A particle in a wavy disc with the harmonics 1, 3 and 6

A hard wall follows (0.8ρ cos t, ρ sin t), with ρ = 1 + 0.2 cos t + 0.05 cos 3t + 0.02 cos 6t. Bound the lowest eigenvalue λ of the continuum −∇² inside.

Bounds, including those on the sums u and v, are rounded outwards (lower ones down, upper ones up). Percentages come from the printed bounds.

The area is 0.81716π, so Faber–Krahn gives λ ≥ 7.077. In polar coordinates, these two sums solve −∇²ψ = k²ψ exactly, for k = 2.67 and 2.73:

u = J₀(2.67r) + 0.55 J₁(2.67r) cos θ − 0.32 J₂(2.67r) cos 2θ + 0.26 J₃(2.67r) cos 3θ − 0.09 J₄(2.67r) cos 4θ + 0.19 J₅(2.67r) cos 5θ + 3.7 J₆(2.67r) cos 6θ
v = J₀(2.73r) + 0.58 J₁(2.73r) cos θ − 0.34 J₂(2.73r) cos 2θ + 0.29 J₃(2.73r) cos 3θ − 0.15 J₄(2.73r) cos 4θ + 0.13 J₅(2.73r) cos 5θ + 3.4 J₆(2.73r) cos 6θ

Along the part of the wall that symmetry doesn't repeat, with each term rounded to three decimals and left out if that gives zero:

t | r, θ | u on the wall | v on the wall
0° | 1.016, 0.0° | −0.148 + 0.241 − 0.151 + 0.067 − 0.009 + 0.005 + 0.024 = 0.029 | −0.174 + 0.243 − 0.162 + 0.078 − 0.016 + 0.004 + 0.025 = −0.002
15° | 1.001, 18.5° | −0.130 + 0.235 − 0.119 + 0.037 − 0.002 − 0.008 = 0.013 | −0.157 + 0.237 − 0.128 + 0.043 − 0.004 − 0.008 = −0.017
30° | 0.985, 35.8° | −0.111 + 0.206 − 0.047 − 0.019 + 0.006 − 0.005 − 0.017 = 0.013 | −0.138 + 0.209 − 0.050 − 0.022 + 0.011 − 0.004 − 0.018 = −0.012
45° | 1.002, 51.3° | −0.131 + 0.154 + 0.033 − 0.058 + 0.007 − 0.001 + 0.014 = 0.018 | −0.157 + 0.156 + 0.035 − 0.068 + 0.013 − 0.001 + 0.014 = −0.008
60° | 1.021, 65.2° | −0.154 + 0.100 + 0.098 − 0.065 + 0.001 + 0.004 + 0.021 = 0.005 | −0.179 + 0.101 + 0.105 − 0.075 + 0.003 + 0.003 + 0.022 = −0.020
75° | 1.004, 77.9° | −0.134 + 0.052 + 0.137 − 0.039 − 0.006 + 0.004 − 0.007 = 0.007 | −0.160 + 0.052 + 0.147 − 0.045 − 0.010 + 0.003 − 0.007 = −0.020
90° | 0.980, 90.0° | −0.105 + 0.147 − 0.008 − 0.020 = 0.014 | −0.131 + 0.159 − 0.014 − 0.021 = −0.007
105° | 0.972, 102.1° | −0.094 − 0.054 + 0.134 + 0.036 − 0.005 − 0.004 − 0.006 = 0.007 | −0.121 − 0.055 + 0.144 + 0.042 − 0.009 − 0.003 − 0.006 = −0.008
120° | 0.925, 114.8° | −0.034 − 0.116 + 0.092 + 0.053 + 0.001 − 0.003 + 0.013 = 0.006 | −0.061 − 0.119 + 0.099 + 0.062 + 0.002 − 0.002 + 0.013 = −0.006
135° | 0.809, 128.7° | 0.132 − 0.193 + 0.027 + 0.036 + 0.004 + 0.004 = 0.010 | 0.105 − 0.201 + 0.030 + 0.043 + 0.007 + 0.004 = −0.012
150° | 0.689, 144.2° | 0.316 − 0.260 − 0.032 + 0.008 + 0.002 + 0.001 − 0.002 = 0.033 | 0.292 − 0.273 − 0.035 + 0.010 + 0.003 + 0.001 − 0.002 = −0.004
165° | 0.629, 161.5° | 0.410 − 0.301 − 0.071 − 0.012 − 0.001 = 0.025 | 0.389 − 0.318 − 0.078 − 0.014 − 0.001 − 0.001 = −0.023
180° | 0.616, 180.0° | 0.430 − 0.316 − 0.086 − 0.020 − 0.001 − 0.001 + 0.001 = 0.007 | 0.409 − 0.334 − 0.094 − 0.024 − 0.003 + 0.002 = −0.044

A fine grid with a bound on the second derivative proves u ≥ 0.0042 and v ≤ −0.0016 on the whole wall. As v(0) = 1, a nodal domain of v lies inside, so λ ≤ 2.73² = 7.4529. If u were negative somewhere inside, that nodal domain would have the level 2.67², and so by Faber–Krahn an area of at least 0.8112π. For r ≤ 0.1, |Jₘ(x)| ≤ (x/2)ᵐ/m! gives u ≥ J₀(0.267) − 0.077 > 0. The remaining area 0.80716π is too small. So u is positive, and by Barta λ ≥ 2.67² = 7.1289. Linear programs for the coefficients, which must leave a margin for the gaps in the grid, give:

highest order | lower | upper | gap/upper | time
0 | 5.5 | 15.3 | 64% | 0.2 s
1 | 5.90 | 8.35 | 29% | 0.5 s
2 | 6.50 | 7.72 | 16% | 0.4 s
4 | 7.06 | 7.53 | 6.2% | 0.6 s
7 | 7.256 | 7.347 | 1.2% | 0.8 s
11 | 7.285 | 7.317 | 0.44% | 1.1 s
17 | 7.2978 | 7.3039 | 0.084% | 1.5 s

The best lower bound, 7.2978, beats Faber–Krahn by 3.1%.